Carrying a lower bound's operators from one geometry to the next: the valence electrons of hydrogen sulfide with its H2–S–H3 angle at 180°

Hydrogen sulfide (H₂S, SMILES S), with its H2–S–H3 angle set to 180°. It lies along y. Bond lengths in Å: S–H2, S–H3 1.33. We keep 8 electrons in 6 atom-centred combinations of RHF/6-31G orbitals, and freeze the other 10. They are 1 = sp(S→H2), 2 = s(H2), 3 = sp(S→H3), 4 = s(H3), 5 = pz(S), 6 = px(S).

Let a_p and b_p remove an up and a down electron from orbital p, and E_pq = a_p†a_q + b_p†b_q. Then H = Σ h_pq E_pq + ½ Σ (pq|rs) (E_pq E_rs − δ_qr E_ps) is defined by these rounded integrals, with h_pq = h_qp and (pq|rs) = (qp|rs) = (rs|pq). Any others are set to zero. That can drop small repulsion integrals, apart from their mean field, which we add to h. With that and the rounding, this H is only a model of the active space. Energies are in millihartree.
h11 = −3641, h22 = −2648, h33 = −3641, h44 = −2648, h55 = −3172, h66 = −3172, h12 = −361, h13 = −199, h14 = 14, h23 = 14, h24 = −104, h34 = −361
(11|11) = 668, (11|22) = 446, (11|33) = 451, (11|44) = 277, (11|55) = 471, (11|66) = 471, (22|22) = 824, (22|33) = 277, (22|44) = 193, (22|55) = 311, (22|66) = 311, (33|33) = 668, (33|44) = 446, (33|55) = 471, (33|66) = 471, (44|44) = 824, (44|55) = 311, (44|66) = 311, (55|55) = 458, (55|66) = 407, (66|66) = 458
(12|12) = 9, (13|13) = 12, (14|14) = 9, (15|15) = 67, (16|16) = 67, (23|23) = 9, (24|24) = 2, (25|25) = 3, (26|26) = 3, (34|34) = 9, (35|35) = 67, (36|36) = 67, (45|45) = 3, (46|46) = 3, (56|56) = 25
(11|12) = 11, (11|13) = −2, (11|14) = 39, (11|23) = −11, (11|34) = −9, (22|12) = 3, (22|13) = −17, (22|14) = 31, (22|23) = −43, (22|24) = −16, (22|34) = −6, (33|12) = −9, (33|13) = −2, (33|14) = −11, (33|23) = 39, (33|34) = 11, (44|12) = −6, (44|13) = −17, (44|14) = −43, (44|23) = 31, (44|24) = −16, (44|34) = 3, (55|13) = 13, (55|14) = 10, (55|23) = 10, (66|13) = 13, (66|14) = 10, (66|23) = 10
(12|13) = −3, (12|14) = 3, (12|23) = −4, (13|34) = −3, (14|23) = −6, (14|34) = −4, (15|25) = 4, (15|35) = 37, (15|45) = 5, (16|26) = 4, (16|36) = 37, (16|46) = 5, (23|34) = 3, (25|35) = 5, (26|36) = 5, (35|45) = 4, (36|46) = 4

E₀ is the lowest energy of this finite-basis H for 8 electrons with total spin 0. ⟨H⟩ is linear in the moments γ_pq = ⟨E_pq⟩ and Γ(pq|rs) = ⟨E_pq E_rs⟩ − δ_qr γ_ps, the spin-free one- and two-electron reduced density matrices (RDMs). As H is real, we can take the state to be real, with γ_pq = γ_qp and Γ(pq|rs) = Γ(rs|pq) = Γ(qp|sr). Minimizing ⟨H⟩ over all values of the moments that meet a chosen set of necessary conditions is a semidefinite program, and gives a lower bound (the variational 2-RDM method, or bootstrap).

Our operators are the excitations E_pq, the triplet excitations M_pq = √6 b_p†a_q, the singlet pairs S_pq = b_q a_p + b_p a_q, the triplet pairs T_pq = √6 a_q a_p, the hole pairs S† and T†, and c_p = √2 a_p and c†. The square roots only clear fractions. Averaging a state over all directions of its spin leaves γ and Γ unchanged, so we always do so, for trial states too. Then γ and Γ determine the averages of our operators' products. Normal ordering gives
⟨M_pq†M_rs⟩ = 3δ_pr γ_qs − Γ(qp|rs) − 2Γ(qs|rp)
⟨S_pq†S_rs⟩ = Γ(pr|qs) + Γ(ps|qr)
For holes, add 2δ_pq w_rs + 2δ_rs w_pq − δ_ps w_rq − δ_rq w_ps to each Γ(pq|rs), where w = δ − γ.

The N-representability conditions that we impose are:
- Sum rules, two for the number of electrons and one for the total spin: Σ γ_pp = 8, Σ_r Γ(pq|rr) = 7γ_pq and Σ_r Γ(pr|rq) = −2γ_pq.
- Box bounds: 0 ≤ γ_pp ≤ 2, 0 ≤ Γ(pp|qq) ≤ 4, and any other γ is within ±1 and Γ within ±2.
- ⟨A†A⟩ ≥ 0 for each single operator A above.
- The square O†O has ⟨O†O⟩ ≥ 0 for every real combination O of the operators in a chosen basis, so that their moment matrix ⟨A†B⟩ is positive semidefinite. It has a block for each type of operator, and the constant 1 counts as type E. Complete blocks give the P (S, T), Q (S†, T†) and G (E, M) conditions.

This H is small enough to diagonalize, so we do that first. To make a trial state, we take the main kets of the exact lowest state, and optimize and round their amplitudes. This trial state, which we don't normalize, gives an upper bound. In its kets, pq creates the singlet pair a_p†b_q† + a_q†b_p†, and pp creates a_p†b_p†.
ψ = 100|11 33 55 66⟩ + 91|11 34 55 66⟩ + 91|12 33 55 66⟩ + 84|12 34 55 66⟩ + 56|11 44 55 66⟩ + 56|22 33 55 66⟩ + 46|12 44 55 66⟩ + 46|22 34 55 66⟩ + 25|22 44 55 66⟩ − 18|11 24 55 66⟩ − 18|24 33 55 66⟩ − 14|11 23 55 66⟩ − 14|14 33 55 66⟩ + 9|14 23 55 66⟩ + 7|14 22 55 66⟩ + 7|23 44 55 66⟩ + 4|13 22 55 66⟩ + 4|13 44 55 66⟩ − 3|11 22 55 66⟩ − 3|11 33 44 55⟩ − 3|11 33 44 66⟩ − 3|33 44 55 66⟩ − 2|11 22 33 55⟩ − 2|11 22 33 66⟩ − 2|11 22 34 55⟩ − 2|11 22 34 66⟩ − 2|12 33 44 55⟩ − 2|12 33 44 66⟩ + |11 23 44 55⟩ + |11 23 44 66⟩
Its energy is U ≈ −16036.383, and its correlation energy, counted from the determinant of its most occupied natural orbitals, is 31. The orbitals hold 1.26, 0.75, 1.26, 0.75, 2.00 and 2.00 electrons, each rounded separately. By the gap we mean U minus the lower bound, and by a gain or loss a rise or fall of the lower bound. We also solve with complete blocks beforehand, and use that bound and E₀ to judge our progress and decide when to stop.

We start from 72 operators, and add 4 by a quick search that, after each solve, takes the candidate with the highest estimated gain per operator. That gives this basis:
Complete blocks: M, S, T†
Block S†: S12†, S22†, S34†, S44†
The bound is then −16061.57.

At each step we look for single operators or small groups that would rule out the current minimizer, and shortlist them, mainly by cheap estimates that use ψ. We try each candidate by solving again, and keep the one that raises the bound most per operator. Those that we show or work through are picked afterwards: the winner, and a sample that favours large gains and violations. Choices are made before rounding, and ties or very near ties are broken arbitrarily. Gains, losses and computed bounds follow from the rounded gaps, so a very small gain or loss shows as zero. Moments, matrix entries, weights and other diagnostics are each rounded from unrounded values, so they can disagree in the last digits, or show as zero when small. Numbers are computed in floating point unless they are called proved. Proved bounds are rounded outwards, and the windows between them come from the printed numbers, as do percentages. By the minimizer we mean the optimal moments, taken near their analytic centre if they aren't unique.

In tables, O combines the new operators, and perhaps some already in the basis, so that its square has a negative average at the minimizer.

Steps 1 to 8, showing only what we keep:
step | gap | add | O | ⟨O†O⟩ | in ψ | gain
1 | 25.19 | S11† | S11† + 0.8 S34† + 0.8 S44† + 0.5 S12† | −0.061 | 0.027 | 2.12
2 | 23.07 | S55†, S66† | S55† + S66† + 0.5 S11† | −0.21 | 0.082 | 3.79
3 | 19.28 | S13†, S33† | S55† + 0.9 S33† + 0.5 S13† − 0.4 S44† | −0.11 | 0.016 | 4.85
4 | 14.43 | E11, E12, E22, E33 | E12 + 0.7 E22 − 0.6 E33 − 0.5 E11 | −0.13 | 0.15 | 2.83
5 | 11.60 | E21 | E22 + 0.8 E12 − 0.5 E11 − 0.4 E21 − 0.4 E33 | −0.053 | 0.049 | 3.92
6 | 7.68 | E34 | E22 − 0.8 E33 + 0.7 E12 + 0.6 E34 − 0.5 E11 − 0.4 E21 | −0.047 | 0.038 | 2.02
7 | 5.66 | E43 | E22 + 0.8 E12 − 0.4 E11 − 0.4 E33 − 0.37 E21 − 0.17 E43 | −0.0023 | 0.0085 | 0.36
8 | 5.30 | S14†, S23† | S23† − 0.9 S14† + 0.7 S34† + 0.7 S44† − 0.1 S22† | −0.024 | 0.012 | 1.04

With 14 operators added, the gap is 4.26. We stop here, and accept this gap against the 1.857 that complete blocks would leave. We try removing each operator in turn, and drop 33 that add little. We keep these, with a gap of 4.42:
Block E: E11, E12, E21, E22, E33, E34, E43
Block M: M11, M12, M13, M14, M21, M22, M23, M24, M31, M32, M33, M34, M41, M42, M43, M44
Block S: S11, S12, S13, S22, S24, S33, S34, S44, S55, S66
Block S†: S11†, S12†, S13†, S14†, S22†, S23†, S33†, S34†, S44†, S55†, S66†
Block T†: all but T24† and T56†

The dual solution is a certificate: it writes ⟨H⟩ as the bound plus nonnegative terms, such as weighted squares. A term's slack is its value in ψ, so the slacks add up to the gap and show where the bound, or ψ, falls short. In a tight certificate, an operator's square can therefore have a large weight only if the operator nearly annihilates ψ. A certificate's split into squares isn't unique, so squares that we quote in different places can come from different splits.

The sum-of-squares certificate for the conditions that we chose, rounded to rational numbers and verified in exact arithmetic, proves E₀ ≥ −16040.81. These are some of its main squares:
weight | operator | slack
133 | E22 + 0.84 E12 − 0.51 E11 − 0.49 E33 + … | 0.43
92 | M33 − 0.59 M34 + 0.58 M11 + 0.39 M22 + … | 0.42
76 | S44† + 0.87 S34† − 0.39 S14† − 0.35 S33† + … | 0.39
44 | M34 + 0.71 M11 + 0.62 M44 + 0.41 M22 + … | 0.23
The operator E12 − 0.8 E11 takes an electron from the antibonding combination of s(H2) and sp(S→H2), φ2 − 0.8φ1 (where φ_p is orbital p), which holds only 0.04 electrons. So its square averages to only 0.058 in ψ, against 1.3 for E12 alone.
The operator M33 − 1.3 M34 takes an electron from the antibonding combination of sp(S→H3) and s(H3), φ3 − 1.3φ4, which holds only 0.04 electrons. So its square averages to only 0.13 in ψ, against 1.6 for M33 alone.
The operator S44† + 1.3 S34† puts an electron into the bonding combination of s(H3) and sp(S→H3), φ4 + 1.3φ3, which already holds 1.96 electrons. So its square averages to only 0.040 in ψ, against 1.4 for S44† alone.

With the trial state, we have proved −16040.81 ≤ E₀ ≤ −16036.38, a window of 4.43, or 14% of ψ's correlation energy. Our earlier diagonalization gave E₀ ≈ −16037.13, so the lower bound is off by 3.68 and the upper by 0.75.

The next geometry: the valence electrons of hydrogen sulfide with its H2–S–H3 angle at 165°. The orbitals are now 1 = sp(S→H2), 2 = s(H2), 3 = sp(S→H3), 4 = s(H3), 5 = sp(S), 6 = p(S). We number each geometry's orbitals to match the last as well as we can, by their names, integrals and mean-field density, and carry each operator over by those numbers. H now has these integrals:
h11 = −3609, h22 = −2652, h33 = −3609, h44 = −2652, h55 = −3237, h66 = −3175, h12 = −355, h13 = −170, h14 = 15, h15 = −134, h23 = 15, h24 = −97, h25 = −62, h34 = −355, h35 = −134, h45 = −62
(11|11) = 658, (11|22) = 441, (11|33) = 469, (11|44) = 285, (11|55) = 456, (11|66) = 467, (22|22) = 822, (22|33) = 285, (22|44) = 194, (22|55) = 308, (22|66) = 311, (33|33) = 658, (33|44) = 441, (33|55) = 456, (33|66) = 467, (44|44) = 822, (44|55) = 308, (44|66) = 311, (55|55) = 509, (55|66) = 416, (66|66) = 459
(12|12) = 9, (13|13) = 29, (14|14) = 8, (15|15) = 52, (16|16) = 62, (23|23) = 8, (24|24) = 2, (25|25) = 4, (26|26) = 3, (34|34) = 9, (35|35) = 52, (36|36) = 62, (45|45) = 4, (46|46) = 3, (56|56) = 36
(11|12) = 13, (11|13) = 8, (11|14) = 33, (11|15) = 20, (11|23) = −8, (11|25) = −4, (11|34) = −9, (11|35) = −22, (11|45) = 9, (22|12) = 7, (22|13) = −13, (22|14) = 29, (22|15) = 22, (22|23) = −39, (22|24) = −15, (22|25) = −18, (22|34) = −7, (22|35) = −19, (22|45) = 9, (33|12) = −9, (33|13) = 8, (33|14) = −8, (33|15) = −22, (33|23) = 33, (33|25) = 9, (33|34) = 13, (33|35) = 20, (33|45) = −4, (44|12) = −7, (44|13) = −13, (44|14) = −39, (44|15) = −19, (44|23) = 29, (44|24) = −15, (44|25) = 9, (44|34) = 7, (44|35) = 22, (44|45) = −18, (55|12) = −4, (55|13) = −15, (55|14) = 11, (55|15) = 40, (55|23) = 11, (55|25) = 8, (55|34) = −4, (55|35) = 40, (55|45) = 8, (66|13) = 9, (66|14) = 9, (66|15) = 15, (66|23) = 9, (66|25) = 3, (66|35) = 15, (66|45) = 3
(12|13) = −2, (12|14) = 3, (12|23) = −4, (12|35) = −5, (13|15) = −22, (13|25) = −3, (13|34) = −2, (13|35) = −22, (13|45) = −3, (14|15) = 9, (14|23) = −5, (14|25) = −2, (14|34) = −4, (14|35) = −5, (14|45) = 2, (15|23) = −5, (15|34) = −5, (15|35) = 8, (15|45) = 6, (16|26) = 4, (16|36) = 32, (16|46) = 4, (16|56) = 19, (23|25) = 2, (23|34) = 3, (23|35) = 9, (23|45) = −2, (25|35) = 6, (26|36) = 4, (26|56) = 2, (36|46) = 4, (36|56) = 19, (46|56) = 2

As before, we first diagonalize H, solve with complete blocks, and make a trial state:
ψ = 100|11 33 55 66⟩ + 95|11 34 55 66⟩ + 95|12 33 55 66⟩ + 83|12 34 55 66⟩ + 59|11 44 55 66⟩ + 59|22 33 55 66⟩ + 51|12 44 55 66⟩ + 51|22 34 55 66⟩ + 29|22 44 55 66⟩ − 17|11 24 55 66⟩ − 17|24 33 55 66⟩ − 12|11 23 55 66⟩ − 12|14 33 55 66⟩ + 8|14 22 55 66⟩ + 8|23 44 55 66⟩ + 6|11 23 45 66⟩ − 6|13 24 55 66⟩ + 6|14 25 33 66⟩ − 4|11 25 33 66⟩ − 4|11 33 45 66⟩ + 4|13 22 55 66⟩ + 4|13 44 55 66⟩ − 3|11 22 33 66⟩ − 3|11 22 34 66⟩ − 3|11 22 55 66⟩ − 3|11 25 44 66⟩ − 3|11 33 44 66⟩ − 3|12 33 44 66⟩ − 3|22 33 45 66⟩ − 3|33 44 55 66⟩ + 2|11 24 35 66⟩ + 2|14 22 35 66⟩ + 2|15 23 44 66⟩ + 2|15 24 33 66⟩ − |11 22 34 55⟩ − |12 33 44 55⟩
Its energy is U ≈ −16054.142, and its correlation energy, counted from the determinant of its most occupied natural orbitals, is 33. The orbitals hold 1.23, 0.77, 1.23, 0.77, 2.00 and 2.00 electrons.

With the same 57 operators, the bound is −18493 and the gap is 2439. This is what removing some of them would lose, for the last H and for this one:
operator | loss before | loss now
E12 | 7.37 | 4
E34 | 1.98 | 0
M13 | 0.68 | 0
M21 | 0.68 | 0
M32 | 0.24 | 0
M34 | 1.80 | 0
M43 | 0.76 | 0
S66 | 1.11 | 0
S55† | 210.5 | 162
T45† | 3.19 | 42

Step 1. The gap is 2439. We try 32 candidates, and show 12.
Terms with most slack, taking at most one from each block: 96(2 − Γ(13|55)) has 165; 80(2 − Γ(11|35)) has 158; 80(2 − Γ(15|33)) has 157.
(a) The minimizer has Γ(23|52) = 2.00 (−0.02 in ψ; coefficient 4 in ⟨H⟩, counting every term with this moment) and Γ(13|51) = 2 (0.00 in ψ; coefficient −44 in ⟨H⟩). For A = M53, B = M11 and C = M22,
⟨A†A⟩ = 3γ33 − 2Γ(33|55) − Γ(35|53) = 0.01
⟨A†B⟩ = −Γ(11|35) − 2Γ(13|51) = −6, ⟨B†B⟩ = 3γ11 − 3Γ(11|11) = 1.68
⟨A†C⟩ = −Γ(22|35) − 2Γ(23|52) = −6.00, ⟨B†C⟩ = −Γ(11|22) − 2Γ(12|21) = −1.68, ⟨C†C⟩ = 3γ22 − 3Γ(22|22) = 1.69
So O = A + 0.7B + 0.7C has ⟨O†O⟩ = −17, against less than 0.1 in ψ.
Adding M53 would constrain Γ(11|35), Γ(15|33), Γ(22|35), Γ(13|35) and 14 more, whose box-bound terms have slack 158 + 157 + 147 + 97 + 468 = 1027. It gains 845.
(b) The minimizer has Γ(13|45) = 2 (−0.03 in ψ; coefficient −6 in ⟨H⟩) and Γ(13|35) = 2 (0.00 in ψ; coefficient −44 in ⟨H⟩). For A = M51, B = M33 and C = M43,
⟨A†A⟩ = 3γ11 − 2Γ(11|55) − Γ(15|51) = 0.01
⟨A†B⟩ = −2Γ(13|35) − Γ(15|33) = −6, ⟨B†B⟩ = 3γ33 − 3Γ(33|33) = 1.69
⟨A†C⟩ = −2Γ(13|45) − Γ(15|43) = −6, ⟨B†C⟩ = −3Γ(33|34) = −1.83, ⟨C†C⟩ = 3γ33 − 2Γ(33|44) − Γ(34|43) = 2.00
So O = A + 0.7B + 0.7C has ⟨O†O⟩ = −17, against less than 0.1 in ψ.
Adding M51 would constrain Γ(11|35), Γ(15|33), Γ(15|44), Γ(13|35) and 14 more, whose box-bound terms have slack 158 + 157 + 148 + 97 + 467 = 1027. It gains 845.
Gains from other candidates: E15, E51 and E55 → 426; E25 → 145; E51 → 265; E53 → 335; M15 → 686; M35 → 685; S35 → 445; S15† → 551; S25† → 297; T12 and T15 → 6.
We keep M53, which moves an electron from sp(S→H3) to sp(S) and flips its spin. Since M53 puts an electron into the nearly full sp(S), it nearly annihilates ψ, and its square averages to only 0.011 there. The new certificate has M53 in the square of M53 + 0.38 M13 + 0.34 M11 + 0.13 M31 + …, with weight 59, and its cross terms with M53 supply all of the coefficient −44 of Γ(13|53) in ⟨H⟩.

Step 2. The gap is 1594. We try 31 candidates, and show 11.
Slack in each block or other part of the certificate, leaving out any that rounds to zero: box bounds 1561, E 1, M 18, S 2, S† 5, T† 7.
Terms with most slack: 96(2 − Γ(13|55)) has 165; 69(2 − Γ(15|44)) has 136; 54(2 − Γ(44|45)) has 108.
(a) The minimizer has Γ(13|15) = 2 (0.00 in ψ; coefficient −44 in ⟨H⟩) and Γ(13|25) = 2 (0.00 in ψ; coefficient −6 in ⟨H⟩). For A = M51, B = M13 and C = M23,
⟨A†A⟩ = 3γ11 − 2Γ(11|55) − Γ(15|51) = 0.29
⟨A†B⟩ = −3Γ(13|15) = −6, ⟨B†B⟩ = 3γ33 − 2Γ(11|33) − Γ(13|31) = 1.53
⟨A†C⟩ = −2Γ(13|25) − Γ(15|23) = −6.00, ⟨B†C⟩ = −2Γ(12|33) − Γ(13|32) = −1.78, ⟨C†C⟩ = 3γ33 − 2Γ(22|33) − Γ(23|32) = 2.18
So O = A + 0.7B + 0.7C has ⟨O†O⟩ = −16, against 0.1 in ψ.
Adding M51 would constrain Γ(13|55), Γ(15|44), Γ(11|35), Γ(13|15) and 8 more, whose box-bound terms have slack 165 + 136 + 96 + 88 + 220 = 705. It gains 691.
(b) The minimizer has Γ(36|56) = −2 (0.00 in ψ; coefficient 38 in ⟨H⟩) and Γ(35|55) = −1.02 (0.02 in ψ; coefficient 80 in ⟨H⟩). For A = S35†, B = S55† and C = S66†,
⟨A†A⟩ = 2 − γ33 − γ55 + Γ(33|55) + Γ(35|53) = 0
⟨A†B⟩ = −2γ35 + 2Γ(35|55) = −4.02, ⟨B†B⟩ = 4 − 4γ55 + 2Γ(55|55) = 0.06
⟨A†C⟩ = 2Γ(36|56) = −4, ⟨B†C⟩ = 2Γ(56|56) = −0.01, ⟨C†C⟩ = 4 − 4γ66 + 2Γ(66|66) = 0.01
So O = A + 0.7B + 0.7C has ⟨O†O⟩ = −11, against less than 0.1 in ψ.
Adding S35† would constrain Γ(13|15), Γ(36|56), Γ(23|35), Γ(13|25) and 3 more, whose box-bound terms have slack 88 + 76 + 46 + 32 + 64 = 306. It gains 571.
(c) The minimizer has Γ(36|65) = 2 (−0.02 in ψ; coefficient 38 in ⟨H⟩), Γ(35|66) = 2 (0.05 in ψ; coefficient 30 in ⟨H⟩), γ33 = 1.28, γ66 = 1.99, Γ(33|55) = 2.37, Γ(35|53) = −1.20 and Γ(66|66) = 1.99. For O = M53 + M66,
⟨O†O⟩ = [3γ33 − 2Γ(33|55) − Γ(35|53)] + [3γ66 − 3Γ(66|66)] − 2[Γ(35|66) + 2Γ(36|65)] = 0.30 + 0.00 − 12.00 = −11.70, against less than 0.1 in ψ.
Adding M66 would constrain Γ(35|66), whose box-bound term has slack 22. It gains 235.
Gains from other candidates: E25 → 167; E35 → 224; E53 → 248; E54 → 100; M15 → 325; M54 → 550; M55 → 235; S45 → 184.
We keep M51, which moves an electron from sp(S→H2) to sp(S) and flips its spin. Since M51 puts an electron into the nearly full sp(S), it nearly annihilates ψ, and its square averages to only 0.011 there. The new certificate has M51 in the square of M51 + 0.94 M31 + 0.52 M34 + 0.21 M13 + …, with weight 35, and its cross terms with M51 supply all of the coefficient −44 of Γ(13|15) in ⟨H⟩.

Step 3. The gap is 903. We try 31 candidates, and show 8.
Terms with most slack: 54(2 − Γ(22|25)) has 108; 54(2 − Γ(44|45)) has 108; 38(2 + Γ(16|56)) has 76.
The off-diagonal moments that lower the minimizer's energy most, relative to ψ, are γ15 = 0.66 (0.02 in ψ; coefficient −268 in ⟨H⟩), γ35 = 0.65 (0.02 in ψ; coefficient −268 in ⟨H⟩) and Γ(35|55) = −1.62 (0.02 in ψ; coefficient 80 in ⟨H⟩).
add | O | ⟨O†O⟩ | in ψ | gain
E15 | E15 − 0.7 E22 | −1.2 | 1.2 | 99
E23, E52, E53 | E53 + 0.9 E23 + 0.9 E52 | −8.5 | 0.60 | 317
M35 | M32 − 0.9 M35 | −5.9 | 2.8 | 231
M52 | M52 + 0.6 M22 − 0.6 M23 | −12 | 1.5 | 361
M54 | M54 − 0.6 M41 + 0.6 M44 | −12 | 1.5 | 360
M66 | M66 + 0.7 M53 + 0.6 M51 | −14 | <0.1 | 121
S35† | S35† + S55† | −8.8 | <0.01 | 384
T56† | T16† + T56† | −3.9 | <0.01 | 151
We keep S35†, which puts a singlet pair into sp(S→H3) and sp(S).

Steps 4 to 10, showing only what we keep:
step | gap | add | O | ⟨O†O⟩ | in ψ | gain
4 | 519 | M54 | M54 − 0.6 M41 + 0.6 M44 | −12 | 1.5 | 175
5 | 344 | M52 | M52 − 0.7 M53 + 0.6 M22 | −13 | 0.6 | 168
6 | 175.5 | S15† | S15† + S66† | −8.0 | <0.01 | 108.5
7 | 67.0 | M55 | M54 − M55 | −11 | <0.1 | 33.1
8 | 33.9 | S45† | S45† + S66† | −8.0 | <0.01 | 9.0
9 | 24.88 | S25† | S25† + S66† | −8.0 | <0.01 | 8.49
10 | 16.39 | M25 | M34 − 0.9 M33 − 0.5 M54 − 0.3 M43 + 0.1 M25 | −0.023 | 0.043 | 2.09

With 10 operators added, the gap is 14.30. We stop here to keep the program small. We try removing each operator in turn, and drop E43, S11, S13 and S24, which add little. The gap is then 15.10.

The sum-of-squares certificate for the conditions that we chose, rounded to rational numbers and verified in exact arithmetic, proves E₀ ≥ −16069.25. These are some of its main squares:
weight | operator | slack
103 | S34† + 0.9 S44† − 0.36 S14† + 0.21 S23† + … | 0.5
101 | S12† + 0.7 S22† + 0.47 S11† − 0.18 S23† + … | 0.3
78 | M34 + 0.43 M44 − 0.28 M33 + 0.25 M55 + … | 1.1
49 | M11 + 0.86 M33 + 0.7 M44 + 0.7 M55 + … | 0.4
The operator S34† + 0.8 S44† puts an electron into the bonding combination of sp(S→H3) and s(H3), φ3 + 0.8φ4, which already holds 1.97 electrons. So its square averages to only 0.022 in ψ, against 1.1 for S34† alone.

With the trial state, we have proved −16069.25 ≤ E₀ ≤ −16054.14, a window of 15.11, or 46% of ψ's correlation energy. Our earlier diagonalization gave E₀ ≈ −16055.24, so the lower bound is off by 14.01 and the upper by 1.10.

Here is a summary, with the gap that each H has if we give it the final basis, or complete blocks:
H2–S–H3 in degrees | gap at first | added | dropped | kept | gap then | with the final basis | with complete blocks
180 | 25.19 | 14 | 33 | 57 | 4.42 | 6.22 | 1.857
165 | 2439 | 10 | 4 | 63 | 15.10 | 15.10 | 2.237